The dipole moment μ_z of sulfine from energy bounds alone

Sulfine, H₂CSO, has a symmetric H₂C–S unit in the yz plane, with z pointing from C to S, and O turned about z by τ from the +y side. It has C–H = 1.09 Å, C–S = 1.62 Å, S–O = 1.50 Å, ∠HCS = 119°, ∠CSO = 114° and τ = 0°. Ĥ is the Coulomb Hamiltonian of 18 electrons (14 more are frozen) in 11 orbitals: 7a′² 8a′² 9a′² 10a′² 11a′² 2a″² 12a′² 13a′² 3a″² of Hartree–Fock (RHF) in cc-pVDZ, and the lowest 2 of the 5 virtual combinations closest to the STO-3G space. Its rounded integrals define a finite-basis problem, not the continuum one. Energies are in mEh, with totals counted from E(RHF) = −511.333 Eh. The Fock levels are 7a′ −1355 (66% on O), 8a′ −1066 (42% on C), 9a′ −813, 10a′ −663 (47% on C), 11a′ −623 (38% on O), 2a″ −560 (47% on S), 12a′ −534 (51% on O), 13a′ −422 (62% on O), 3a″ −370 (45% on C), 4a″ 132 (47% on C) and 14a′ 439 (42% on S). Percentages are uncertified weights of orbitals on sets of like atoms and, below, of vectors in excitations i → a of the RHF determinant (only the largest are listed).

ψ is the lowest of 642 ¹A′ states (in Cs), and A is the dipole moment μ_z, Σqz over all charges q, about the centre of nuclear charge (in D). Operators are projected on these states. Enclose ⟨A⟩ in ψ from the concavity of the lowest energy of Ĥ + λA, using a sharp floor under the second level and these trial states, found anew at each λ in fixed orbitals: Ritz vectors in the Hartree–Fock determinant's Krylov spaces. Bounds are rounded outwards. Widths are taken from the printed bounds; other table entries, intermediate steps and diagnostics use unrounded values.

As exceptions, the worked example's bounds on ⟨A⟩, its δ, each λ* and ratios quoted in the text come from the printed numbers. The Ritz bound U is rounded up, and Temple's L down.

Shell by shell, RHF gives −9.495 (frozen electrons) − 2×3.267 (7a′) + 2×2.918 (8a′) + 2×3.202 (9a′) + 2×5.502 (10a′) + 2×0.173 (11a′) − 2×2.011 (2a″) − 2×1.772 (12a′) − 2×2.377 (13a′) + 2×0.991 (3a″) ≈ −2.78. A's spectrum lies between A₋ = −31.5 and A₊ = 21.7. With ψ as a trial state, the lowest ¹A′ level of Ĥ + λ(A + 2.8) obeys E₀(λ) ≤ E₀(0) + λ(⟨A⟩ + 2.8). So ⟨A⟩ is enclosed by a Ritz bound U ≥ E₀(0) and Temple's L = E − σ²/(β − E) ≤ E₀(±λ), where E and σ are a trial state's mean energy and spread. β is the second level (at λ = 0, 60% 3a″ → 4a″) rounded down, and is proved by an untimed Cholesky factorization after lifting the lowest state. λ is in mEh per D.

Krylov 6 (6 functions) has U = −60.84. At λ = 5, L = −60.366 − 19.613²/(236 + 60.366) ≈ −61.67, so ⟨A⟩ ≥ −2.8 + (−61.67 + 60.84)/5 ≈ −3.0. At λ = −5, L = −64.207 − 23.574²/(225 + 64.207) ≈ −66.13, so ⟨A⟩ ≤ −2.8 + (−60.84 + 66.13)/5 ≈ −1.7.
λ | E | σ | β | L | ⟨A⟩
−20 | −91.84 | 35.9 | 187 | −96.47 | ≤ −1.0
−10 | −70.46 | 26.6 | 215 | −72.95 | ≤ −1.5
−5 | −64.21 | 23.6 | 225 | −66.13 | ≤ −1.7
−2 | −61.85 | 22.2 | 230 | −63.53 | ≤ −1.4
−1 | −61.29 | 21.7 | 231 | −62.91 | ≤ −0.7
0 | −60.85 | 21.3 | 232 | −62.41 | –
1 | −60.52 | 21.0 | 233 | −62.02 | ≥ −4.0
2 | −60.31 | 20.6 | 234 | −61.76 | ≥ −3.3
5 | −60.37 | 19.6 | 236 | −61.67 | ≥ −3.0
10 | −62.76 | 18.3 | 236 | −63.90 | ≥ −3.2
20 | −76.31 | 19.0 | 223 | −77.53 | ≥ −3.7

Summed over excited states, the uncertified curvature −E₀″(0) is χ = 2×2.43²/294 (60% 3a″ → 4a″) + 2×2.66²/405 (39% 2a″ → 4a″) + 2×1.58²/459 (74% 13a′ → 14a′) + 2×2.73²/710 (32% 12a′ → 14a′) + … ≈ 0.116. If the uncertainty δ = U − L(0) = 1.57 and χ stayed constant, ±λ would give a width of 2δ/λ + χλ, which is least, 1.2, at λ* = √(3.14/0.116) ≈ 5.2. Of the actual 1.3, rounding aside, about 48% comes from curvature, 38% from the errors of L and the rest from the error of U. Upper bounds E cannot replace L: doing so at λ = ±0.2 would claim [−2.427, −2.405], and miss the true −2.392.

For each trial space, trying round λ in a range set by λ*, the excitation gap and A's spread, and with the width in units of 0.387, the distance from RHF's −2.779 to the uncertified true −2.392:
trial | dimension | ms each | δ | λ* | best λ tried | lower | upper | width
RHF | 1 | <0.1 | 310 | 73 | ±20 | −23 | 22 | 120
Krylov 2 | 2 | 0.8 | 67 | 34 | ±20 | −9 | 5 | 36
Krylov 4 | 4 | 1 | 13 | 15 | ±10 | −4.4 | −0.4 | 10
Krylov 6 | 6 | 2 | 1.6 | 5.2 | ±5 | −3.0 | −1.7 | 3.4
Krylov 8 | 8 | 2 | 0.35 | 2.5 | ±2 | −2.67 | −2.07 | 1.6
Krylov 12 | 12 | 3 | 0.0067 | 0.34 | ±0.5 | −2.435 | −2.349 | 0.22
Krylov 16 | 16 | 4 | 0.00012 | 0.045 | ±0.05 | −2.398 | −2.386 | 0.031

From Krylov 6 to Krylov 16, δ shrinks 13000-fold and the width 110-fold. The RHF value, −2.77897, is first excluded by Krylov 8, and Krylov 16 proves that correlation in this space raises ⟨A⟩ by 0.380 to 0.393 D. ⟨A⟩ is negative, as Krylov 4 is the first to prove. Of the uncertified shift, 0.387, changes of occupation (chiefly 2a″ −0.020, 12a′ −0.013, 3a″ −0.091, 4a″ +0.114 and 14a′ +0.027) supply 0.188. The other 0.199 is off-diagonal, A_pq times the density matrix, with its largest terms from 3a″–4a″ (2×3.76×0.0561 ≈ 0.42), 2a″–4a″ (2×0.911×(−0.0680) ≈ −0.12) and 2a″–3a″ (2×2.96×(−0.0108) ≈ −0.064).

Varying C–S, with new orbitals but λ kept near its best value above, Krylov 16 gives:
C–S | RHF value | β − U | δ | λ | lower | upper
1.40 Å | −2.9 | 332 | 2.5×10⁻⁵ | ±0.02 | −2.6435 | −2.6390
1.62 Å | −2.78 | 293 | 0.00012 | ±0.05 | −2.398 | −2.386
1.90 Å | −2.95 | 234 | 0.0020 | ±0.2 | −2.335 | −2.282
2.20 Å | −4.39 | 151 | 0.021 | ±0.2 | −2.52 | −2.26
2.60 Å | −4.68 | 46 | 1.3 | ±0.2 | −9 | 5

So ⟨A⟩ rises at each step up to 1.90 Å.